Binary alloy on the fcc lattice, with V₁, V₂, W₁ and W₂

The infinite fcc lattice consists of the integer points (x, y, z) with x + y + z even, with metric R² = x² + y² + z². Each site has an occupation n = 0 or 1, and H = Σ V nᵢnⱼ + Σ W nᵢnⱼnₖ, counting each pair once, with couplings labelled by symmetry class. A solute atom has n = 1, and a host atom n = 0. W₁ acts on every image of the equilateral triangle (0,0,0), (1,1,0), (1,0,1) (8 per site). W₂ acts on every image of the right triangle (0,0,0), (2,0,0), (1,1,0) (12 per site).

class | R² | example | pairs per site
1 | 2 | (0,0,0) to (1,1,0) | 6
2 | 4 | (0,0,0) to (2,0,0) | 3

Bound the least energy per site E₀ at each concentration θ from 0 to 1, for (V₁, V₂, W₁, W₂) = (20, 7, 5, −6), (3, −2, 1, 1), (3, 2, 1, 1), (5, 4, 3, −1) and (20, 9, −3, −5).

With spatial averages θ = ⟨n⟩, P = ⟨nᵢnⱼ⟩ and T = ⟨nᵢnⱼnₖ⟩, the energy per site is E = 6V₁P₁ + 3V₂P₂ + 8W₁T₁ + 12W₂T₂. An inequality that holds in every state of a small cluster can be averaged over all the cluster's symmetry images. That makes it a linear constraint on these moments in any configuration, periodic or not. Below, a, b, c, … are the values on a cluster's sites, in order, and brackets give the classes of their pairs. Coexisting domains of two structures attain the chord between their points (θ, E). Kanamori's method proves a chord to be E₀ by writing E minus the chord as a sum of nonnegative terms.

For (20, 7, 5, −6), E = 120P₁ + 21P₂ + 40T₁ − 72T₂. A search of periodic cells suggests these structures, with moments (θ, P₁, P₂, T₁, T₂):
I: the pure host; (0, 0, 0, 0, 0); E = 0
II: solute atoms only where 3x + 5y − z ≡ 0 mod 12 (6-site cell, space group C2/m); (1/6, 0, 0, 0, 0); E = 0
III: solute atoms only where 2x + z ≡ 0 mod 4 (4-site cell, D0₂₂ order); (1/4, 0, 1/6, 0, 0); E = 7/2
IV: solute atoms only where y ≡ 0 mod 2 (2-site cell, L1₀ order); (1/2, 1/6, 1/2, 0, 1/6); E = 37/2
V: host atoms only at (0,0,0), with periods (2,0,0), (0,2,0), (0,0,2) (4-site cell, L1₂ order); (3/4, 1/2, 3/4, 1/4, 1/2); E = 199/4
VI: the pure solute; (1, 1, 1, 1, 1); E = 109

On the right triangle a (0,0,0), b (2,0,0), c (1,1,0) [ac, bc in class 1; abc in T₂], ⟨ac(1−b) + bc(1−a)⟩ = 2P₁ − 2T₂, so L₁ = P₁ − T₂ ≥ 0.
Chord I–II is exact, as E = 72L₁ + 48P₁ + 21P₂ + 40T₁ ≥ 0.
On the regular octahedron a (1,0,−1), b (1,−1,0), c (0,0,0), d (2,0,0), e (1,1,0), f (1,0,1), add these lines, whose means follow the arrows:
  −8(a + b + c + d + e + f) → −48θ
  8(ab + ac + ad + ae + bc + bd + bf + ce + cf + de + df + ef) → 96P₁
  8(af + be + cd) → 24P₂
  −(abc + abd + ace + ade + bcf + bdf + cef + def) → −8T₁
  −6(abe + abf + acd + acf + adf + aef + bcd + bce + bde + bef + cde + cdf) → −72T₂
Over 2⁶ states the least sum is −8, so L₂ = 1 − 6θ + 12P₁ + 3P₂ − T₁ − 9T₂ ≥ 0.
Chord II–III is exact, as E − (42θ − 7) = 9L₁ + 7L₂ + 27P₁ + 47T₁ ≥ 0.
On the regular tetrahedron a (0,0,0), b (1,1,0), c (1,0,1), d (0,1,1) [all pairs in class 1], the integer N = a+b+c+d has ⟨N⟩ = 4θ and ⟨N²⟩ = 4θ + 12P₁, so (N−1)(N−2) ≥ 0 gives L₃ = 1 − 4θ + 6P₁ ≥ 0.
Chord III–IV is exact, as E − (60θ − 23/2) = 9L₁ + 7L₂ + (9/2)L₃ + 47T₁ ≥ 0.
On (0,0,0), (1,1,0), (1,0,1) [all pairs in class 1; abc in T₁], L₄ = ⟨(1−a)(1−b)(1−c)⟩ = 1 − 3θ + 3P₁ − T₁ ≥ 0.
On the regular tetrahedron a (0,0,0), b (1,1,0), c (1,0,1), d (0,1,1), add:
  a + b + c + d → 4θ
  −2(ab + ac + ad + bc + bd + cd) → −12P₁
  3(abc + abd + acd + bcd) → 12T₁
Over 2⁴ states the least sum is 0, so L₅ = θ − 3P₁ + 3T₁ ≥ 0.
Chord IV–V is exact, as E − (125θ − 44) = 9L₁ + 7L₂ + 37L₄ + 28L₅ ≥ 0.
On the sites of L₄, ⟨a(1−b)(1−c) + b(1−a)(1−c) + c(1−a)(1−b)⟩ = 3θ − 6P₁ + 3T₁, so L₆ = θ − 2P₁ + T₁ ≥ 0.
Chord V–VI is exact, as E − (237θ − 128) = 9L₁ + 7L₂ + 121L₄ + 168L₆ ≥ 0.

The formation energies E − 109θ are −109/6 (II), −95/4 (III), −36 (IV) and −32 (V). A linear program at fixed θ also bounds E₀, starting from the range that the one-site moment leaves each term alone (Fréchet's inequalities). The table gives its bound at the θ of II, III, IV and V as larger clusters are admitted, and the worst gap there, relative to the 257/16 by which V beats a random arrangement with the same θ, which has E = 1053/16.

θ | 1/6 | 1/4 | 1/2 | 3/4 | gap
each term alone (Fréchet) | −12 | −18 | −36 | 53/2 | 339%
plus L on ≤ 3 sites | 0 | 0 | 8 | 89/2 | 65%
plus L on ≤ 4 sites | 0 | 0 | 8 | 89/2 | 65%
plus L on ≤ 6 sites | 0 | 7/2 | 37/2 | 199/4 | 0

For (3, −2, 1, 1), E = 18P₁ − 6P₂ + 8T₁ + 12T₂. The candidates are:
I: θ = 0, E = 0
VII: solute atoms only at (0,0,0), with periods (2,0,0), (0,2,0), (0,0,2) (4-site cell, L1₂ order); (1/4, 0, 1/4, 0, 0); E = −3/2
IV: θ = 1/2, E = 2
VIII: host atoms only where x − z ≡ 0 mod 3 (3-site cell, space group Immm); (2/3, 7/18, 4/9, 1/6, 2/9); E = 25/3
IX: host atoms only where 2x + z ≡ 0 mod 4 (4-site cell, D0₂₂ order); (3/4, 1/2, 2/3, 1/4, 5/12); E = 12
X: host atoms only where 3x + 5y − z ≡ 0 mod 12 (6-site cell, space group C2/m); (5/6, 2/3, 2/3, 1/2, 1/2); E = 18
VI: θ = 1, E = 32

On (0,0,0), (2,0,0), (1,1,0) [ac, bc in class 1; ab in 2; abc in T₂], ⟨a(1−b)(1−c) + b(1−a)(1−c)⟩ = 2θ − 2P₁ − 2P₂ + 2T₂, so L₇ = θ − P₁ − P₂ + T₂ ≥ 0.
Chord I–VII is exact, as E + 6θ = 6L₇ + 24P₁ + 8T₁ + 6T₂ ≥ 0.
On the sites of L₂, add:
  2(a + b + c + d + e + f) → 12θ
  −2(ab + ac + ad + ae + bc + bd + bf + ce + cf + de + df + ef) → −24P₁
  −4(af + be + cd) → −12P₂
  abc + abd + ace + ade + bcf + bdf + cef + def → 8T₁
  2(abe + abf + acd + acf + adf + aef + bcd + bce + bde + bef + cde + cdf) → 24T₂
Over 2⁶ states the least sum is 0, so L₈ = 3θ − 6P₁ − 3P₂ + 2T₁ + 6T₂ ≥ 0.
Chord VII–IV is exact, as E − (14θ − 5) = 5L₃ + 2L₈ + 4T₁ ≥ 0.
Chord IV–VIII is exact, as E − (38θ − 17) = 17L₄ + 7L₅ + 2L₈ ≥ 0.
On the sites of L₇, L₉ = ⟨(1−a)(1−b)(1−c)⟩ = 1 − 3θ + 2P₁ + P₂ − T₂ ≥ 0.
On the sites of L₂, add:
  8(a + b + c + d + e + f) → 48θ
  −6(ab + ac + ad + ae + bc + bd + bf + ce + cf + de + df + ef) → −72P₁
  −16(af + be + cd) → −48P₂
  abc + abd + ace + ade + bcf + bdf + cef + def → 8T₁
  6(abe + abf + acd + acf + adf + aef + bcd + bce + bde + bef + cde + cdf) → 72T₂
Over 2⁶ states the least sum is 0, so L₁₀ = 6θ − 9P₁ − 6P₂ + T₁ + 9T₂ ≥ 0.
Chord VIII–IX is exact, as E − (44θ − 21) = 15L₄ + 7L₅ + 6L₉ + 2L₁₀ ≥ 0.
Chord IX–X is exact, as E − (72θ − 42) = 36L₄ + 42L₆ + 6L₉ + 2L₁₀ ≥ 0.
On (0,0,0), (2,0,0) [in class 2], L₁₁ = ⟨(1−a)(1−b)⟩ = 1 − 2θ + P₂ ≥ 0.
Chord X–VI is exact, as E − (84θ − 52) = 46L₄ + 54L₆ + 12L₇ + 6L₁₁ ≥ 0.
The formation energies E − 32θ are −19/2 (VII), −14 (IV), −13 (VIII), −12 (IX) and −26/3 (X). At θ = 1/2 the linear program's bound, with Fréchet's inequalities always kept, drops from 2 to 3/2 without L₈. No other single L matters there.

For (3, 2, 1, 1), E = 18P₁ + 6P₂ + 8T₁ + 12T₂. The candidates are:
I: θ = 0, E = 0
II: θ = 1/6, E = 0
XI: solute atoms only where 3x + 5y − z ≡ 0, 4 mod 12 (6-site cell, space group C2/m); (1/3, 1/12, 0, 0, 0); E = 3/2
XII: solute atoms only where x + y − z ≡ 0 mod 4 (2-site cell, L1₁ order); (1/2, 1/4, 0, 1/8, 0); E = 11/2
XIII: host atoms only where 3x + 5y − z ≡ 0, 4 mod 12 (6-site cell, space group C2/m); (2/3, 5/12, 1/3, 1/4, 1/6); E = 27/2
X: θ = 5/6, E = 26
VI: θ = 1, E = 44

Chord I–II is exact, as E = 18P₁ + 6P₂ + 8T₁ + 12T₂ ≥ 0.
Chord II–XI is exact, as E − (9θ − 3/2) = (3/2)L₂ + (3/2)P₂ + (19/2)T₁ + (51/2)T₂ ≥ 0.
On the regular octahedron a (1,0,−1), b (1,−1,0), c (0,0,0), d (2,0,0), e (1,1,0), f (1,0,1) [ab, ac, ad, ae, bc, bd, bf, ce, cf, de, df, ef in 1; af, be, cd in 2], N = a+b+c+d+e+f has ⟨N⟩ = 6θ and ⟨N²⟩ = 6θ + 24P₁ + 6P₂, so (N−2)(N−3) ≥ 0 gives L₁₂ = 1 − 4θ + 4P₁ + P₂ ≥ 0.
On the sites of L₂, add:
  a + b + c + d + e + f → 6θ
  −2(ab + ac + ad + ae + bc + bd + bf + ce + cf + de + df + ef) → −24P₁
  −2(af + be + cd) → −6P₂
  3(abc + abd + ace + ade + bcf + bdf + cef + def) → 24T₁
  3(abe + abf + acd + acf + adf + aef + bcd + bce + bde + bef + cde + cdf) → 36T₂
Over 2⁶ states the least sum is 0, so L₁₃ = θ − 4P₁ − P₂ + 4T₁ + 6T₂ ≥ 0.
Chord XI–XII is exact, as E − (24θ − 13/2) = (13/2)L₁₂ + 2L₁₃ + (3/2)P₂ ≥ 0.
On the sites of L₁₂, N = a+b+c+d+e+f has ⟨N⟩ = 6θ and ⟨N²⟩ = 6θ + 24P₁ + 6P₂, so (N−3)(N−4) ≥ 0 gives L₁₄ = 2 − 6θ + 4P₁ + P₂ ≥ 0.
On the sites of L₂, add:
  3(a + b + c + d + e + f) → 18θ
  −4(ab + ac + ad + ae + bc + bd + bf + ce + cf + de + df + ef) → −48P₁
  −4(af + be + cd) → −12P₂
  3(abc + abd + ace + ade + bcf + bdf + cef + def) → 24T₁
  3(abe + abf + acd + acf + adf + aef + bcd + bce + bde + bef + cde + cdf) → 36T₂
Over 2⁶ states the least sum is 0, so L₁₅ = 3θ − 8P₁ − 2P₂ + 4T₁ + 6T₂ ≥ 0.
Chord XII–XIII is exact, as E − (48θ − 37/2) = (3/2)L₁₁ + (17/2)L₁₄ + 2L₁₅ ≥ 0.
On the sites of L₂, add:
  6(a + b + c + d + e + f) → 36θ
  −8(ab + ac + ad + ae + bc + bd + bf + ce + cf + de + df + ef) → −96P₁
  2(af + be + cd) → 6P₂
  6(abc + abd + ace + ade + bcf + bdf + cef + def) → 48T₁
  abe + abf + acd + acf + adf + aef + bcd + bce + bde + bef + cde + cdf → 12T₂
Over 2⁶ states the least sum is 0, so L₁₆ = 6θ − 16P₁ + P₂ + 8T₁ + 2T₂ ≥ 0.
Chord XIII–X is exact, as E − (75θ − 73/2) = 35L₉ + (36/7)L₁₀ + (3/2)L₁₁ + (5/14)L₁₆ ≥ 0.
Chord X–VI is exact, as E − (108θ − 64) = 8L₆ + 58L₇ + 46L₉ + 18L₁₁ ≥ 0.
The formation energies E − 44θ are −22/3 (II), −79/6 (XI), −33/2 (XII), −95/6 (XIII) and −32/3 (X).

For (5, 4, 3, −1), E = 30P₁ + 12P₂ + 24T₁ − 12T₂. The candidates are:
I: θ = 0, E = 0
II: θ = 1/6, E = 0
XI: θ = 1/3, E = 5/2
XIV: solute atoms only where 2x + z ≡ 0, 1 mod 4 (4-site cell, chalcopyrite-like order); (1/2, 1/6, 1/3, 0, 1/12); E = 8
VIII: θ = 2/3, E = 55/3
IX: θ = 3/4, E = 24
VI: θ = 1, E = 54

Chord I–II is exact, as E = 12L₁ + 18P₁ + 12P₂ + 24T₁ ≥ 0.
Chord II–XI is exact, as E − (15θ − 5/2) = (5/2)L₂ + (9/2)P₂ + (53/2)T₁ + (21/2)T₂ ≥ 0.
On a (1,−1,0), b (0,0,0), c (2,0,0), d (1,1,0), e (1,0,1), add:
  e → θ
  −(ae + be + ce + de) → −4P₁
  abe + ace + bde + cde → 4T₁
  ade + bce → 2T₂
Over 2⁵ states the least sum is 0, so L₁₇ = θ − 4P₁ + 4T₁ + 2T₂ ≥ 0.
On the sites of L₂, add:
  −6(a + b + c + d + e + f) → −36θ
  4(ab + ac + ad + ae + bc + bd + bf + ce + cf + de + df + ef) → 48P₁
  4(af + be + cd) → 12P₂
  −(abc + abd + ace + ade + bcf + bdf + cef + def) → −8T₁
  −2(abe + abf + acd + acf + adf + aef + bcd + bce + bde + bef + cde + cdf) → −24T₂
Over 2⁶ states the least sum is −8, so L₁₈ = 2 − 9θ + 12P₁ + 3P₂ − 2T₁ − 6T₂ ≥ 0.
Chord XI–XIV is exact, as E − (33θ − 17/2) = (3/2)L₁₂ + (9/2)L₁₇ + (7/2)L₁₈ + 13T₁ ≥ 0.
On the sites of L₂, add:
  −6(a + b + e + f) − 9(c + d) → −42θ
  4(ac + ad + bc + bd + ce + cf + de + df) + 2(ab + ae + bf + ef) → 40P₁
  6cd + 2(af + be) → 10P₂
  −(abc + abd + ace + ade + bcf + bdf + cef + def) → −8T₁
  −(acf + adf + bce + bde) − 2(acd + bcd + cde + cdf) → −12T₂
Over 2⁶ states the least sum is −12, so L₁₉ = 6 − 21θ + 20P₁ + 5P₂ − 4T₁ − 6T₂ ≥ 0.
Chord XIV–VIII is exact, as E − (62θ − 23) = 7L₄ + 13L₅ + 2L₁₄ + 2L₁₉ ≥ 0.
Chord VIII–IX is exact, as E − (68θ − 27) = 15L₄ + 13L₅ + 12L₉ ≥ 0.
Chord IX–VI is exact, as E − (120θ − 66) = 24L₆ + 54L₇ + 66L₉ ≥ 0.
The formation energies E − 54θ are −9 (II), −31/2 (XI), −19 (XIV), −53/3 (VIII) and −33/2 (IX). At θ = 3/4 the linear program's bound drops from 24 to 381/16 without L₉. No other single L matters there.

For (20, 9, −3, −5), E = 120P₁ + 27P₂ − 24T₁ − 60T₂. The candidates are:
I: θ = 0, E = 0
II: θ = 1/6, E = 0
III: θ = 1/4, E = 9/2
XV: solute atoms only where x − z ≡ 0 mod 3 (3-site cell, space group Immm); (1/3, 1/18, 1/9, 0, 0); E = 29/3
VI: θ = 1, E = 63

On the sites of L₄, ⟨ab(1−c) + ac(1−b) + bc(1−a)⟩ = 3P₁ − 3T₁, so L₂₀ = P₁ − T₁ ≥ 0.
Chord I–II is exact, as E = 60L₁ + 24L₂₀ + 36P₁ + 27P₂ ≥ 0.
On the sites of L₂, add:
  −6(a + b + c + d + e + f) → −36θ
  6(ab + ac + ad + ae + bc + bd + bf + ce + cf + de + df + ef) → 72P₁
  6(af + be + cd) → 18P₂
  −6(abc + abd + ace + ade + bcf + bdf + cef + def) → −48T₁
  −(abe + abf + acd + acf + adf + aef + bcd + bce + bde + bef + cde + cdf) → −12T₂
Over 2⁶ states the least sum is −6, so L₂₁ = 1 − 6θ + 12P₁ + 3P₂ − 8T₁ − 2T₂ ≥ 0.
Chord II–III is exact, as E − (54θ − 9) = (60/7)L₂ + 12L₂₀ + (3/7)L₂₁ + 18T₂ ≥ 0.
Chord III–XV is exact, as E − (62θ − 11) = (48/7)L₂ + 2L₃ + (15/7)L₂₁ + 6T₂ ≥ 0.
On the sites of L₅, add:
  −4(a + b + c + d) → −16θ
  4(ab + ac + ad + bc + bd + cd) → 24P₁
  −3(abc + abd + acd + bcd) → −12T₁
Over 2⁴ states the least sum is −4, so L₂₂ = 1 − 4θ + 6P₁ − 3T₁ ≥ 0.
Chord XV–VI is exact, as E − (80θ − 17) = (18/7)L₂ + 6L₁₈ + (3/7)L₂₁ + 2L₂₂ ≥ 0.
The formation energies E − 63θ are −21/2 (II), −45/4 (III) and −34/3 (XV).

The searches whose results were kept took 0.8 s, with candidate clusters and inequalities already listed.